Five strictly correlated electrons in a harmonic dot

In the continuous plane, five electrons have the angle-averaged density ρ of oscillator orbitals of unit length, with four internal states. By radial nodes and angular momentum, the occupations are 4 in (0, 0) and 1 in (0, 1). Pairs at distance d repel with w = 1/√(d² + 1). V is the least mean repulsion of any plan, a joint distribution of the 5 positions with density ρ.

Bounds on V are rounded outwards (lower ones down, upper ones up), and percentages come from the printed numbers.

A first bound uses only ∫r²ρ = 4·1 + 1·2 = 6. As Σ_{i<j} d² = 5Σ|r_i|² − |Σr_i|², the mean d² of the 10 pairs is at most (1/2)·6 = 3, and since w is falling and convex in d², V is at least 10 times w at that d²: V ≥ 5.00.

Upper bounds. The mean number N(r) within r is 1, 2, … at r = 0.526, 0.793, 1.06, 1.39. Cut ρ into 2000 thin annuli of equal weight, deal them into 400 equally likely configurations, optimize each one's angles and rotate it at random. Placing electrons at N(r) = t, 1 + t, 2 + t, … for 0 < t < 1 gives V ≤ 5.56055, the zigzag t, 2 − t, 2 + t, 4 − t, 4 + t gives 5.54077, and annealing the deal gives 5.53906 (4 s).

Lower bounds. Suppose w ≥ g = u(r) + u(r′) + Σ_{l≤L} K_l(r, r′) cos lθ at all radii and mutual angles θ, where each kernel K_l is positive semidefinite. Summed over all pairs and self-pairs, its term is a sum of squared multipole moments, which average at least those of ρ (zero for l > 0). So V ≥ 4∫ρu + ½∬ρρK₀ − ½Σ∫ρK_l(r, r). A semidefinite program finds g in 18 radial splines, and interval arithmetic checks it everywhere, lowering it slightly where needed. Gaps to the best plan are relative to its repulsion:
L | unknowns | V ≥ | gap | time | g at r = r′ = 0.92
0 | 171 | 4.78635 | 14% | 5 s | 0.478
1 | 342 | 5.45741 | 1.5% | 7 s | 0.603 + 0.148 cos θ
2 | 513 | 5.53406 | 0.090% | 10 s | 0.640 + 0.193 cos θ + 0.031 cos 2θ
3 | 684 | 5.53661 | 0.044% | 11 s | 0.647 + 0.204 cos θ + 0.038 cos 2θ + 0.003 cos 3θ
4 | 855 | 5.53667 | 0.043% | 14 s | 0.648 + 0.205 cos θ + 0.038 cos 2θ + 0.004 cos 3θ
Terms of g under 0.0005 in size are left out.

So 5.53667 ≤ V ≤ 5.53906. What follows is uncertified.

The bound's derivative approximates the Kantorovich potential v = δV/δρ; a trap −v would balance the repulsion. The last three columns are averages over the best plan, for an electron at r and for the count within r:
r | N(r) | ρ | v − v(1.9) | outward force | distance to nearest neighbour | count's variance
0.23 | 0.21 | 1.2 | 1.18 | 0.28 | 0.88 | 0.16
0.4 | 0.60 | 1.1 | 1.12 | 0.47 | 0.94 | 0.24
0.55 | 1.08 | 1.0 | 1.04 | 0.65 | 0.89 | 0.08
0.68 | 1.56 | 0.89 | 0.947 | 0.76 | 0.91 | 0.25
0.8 | 2.03 | 0.78 | 0.852 | 0.82 | 1.0 | 0.05
0.92 | 2.49 | 0.66 | 0.753 | 0.84 | 1.0 | 0.31
1.1 | 3.15 | 0.49 | 0.601 | 0.84 | 1.1 | 0.34
1.2 | 3.47 | 0.41 | 0.517 | 0.82 | 1.1 | 0.25
1.4 | 4.02 | 0.27 | 0.356 | 0.78 | 1.3 | 0.14
1.6 | 4.42 | 0.16 | 0.205 | 0.73 | 1.4 | 0.24
1.9 | 4.77 | 0.066 | 0 | 0.64 | 1.7 | 0.18

How closely the rounded series for g follow w at r = r′ = 0.92 (rounded and not yet lowered, they can slightly exceed it):
θ | w | L = 1 | L = 2 | L = 4
15° | 0.972 | 0.746 | 0.853 | 0.882
30° | 0.903 | 0.731 | 0.823 | 0.845
45° | 0.818 | 0.708 | 0.776 | 0.790
60° | 0.736 | 0.677 | 0.721 | 0.728
75° | 0.666 | 0.641 | 0.663 | 0.665
90° | 0.609 | 0.603 | 0.609 | 0.610
105° | 0.565 | 0.565 | 0.563 | 0.565
120° | 0.532 | 0.529 | 0.528 | 0.531
150° | 0.490 | 0.475 | 0.488 | 0.489
180° | 0.478 | 0.455 | 0.478 | 0.477

Each program's dual is a relaxed pair distribution. In any plan 5 + 2⟨Σ_{i<j} cos lθ⟩ is a mean square, but these distributions need to keep it nonnegative only for l ≤ L:
l | L = 1 | L = 2 | L = 4 | plan
1 | 0.2 | 0.3 | 0.4 | 0.4
2 | −11 | 0.5 | 0.7 | 0.3
3 | 16 | −6 | 0.5 | 0.2
4 | 14 | 19 | 14 | 7
5 | −9 | 2.2 | 1.6 | 9
6 | 5 | 6 | 10 | 4

Some of the plan's configurations, as radii and angles from the outermost, with their repulsion before rounding:
1.5 at 0°, 1.1 at 168°, 1.1 at 260°, 0.76 at 85°, 0.16 at 311°: repulsion 5.61
1.6 at 0°, 1.2 at 109°, 1.0 at 199°, 0.68 at 280°, 0.28 at 49°: repulsion 5.58
1.7 at 0°, 1.3 at 117°, 0.87 at 203°, 0.66 at 283°, 0.36 at 54°: repulsion 5.55
1.8 at 0°, 1.2 at 125°, 0.91 at 212°, 0.60 at 290°, 0.43 at 55°: repulsion 5.53
2.4 at 0°, 0.92 at 147°, 0.91 at 234°, 0.61 at 66°, 0.50 at 316°: repulsion 5.36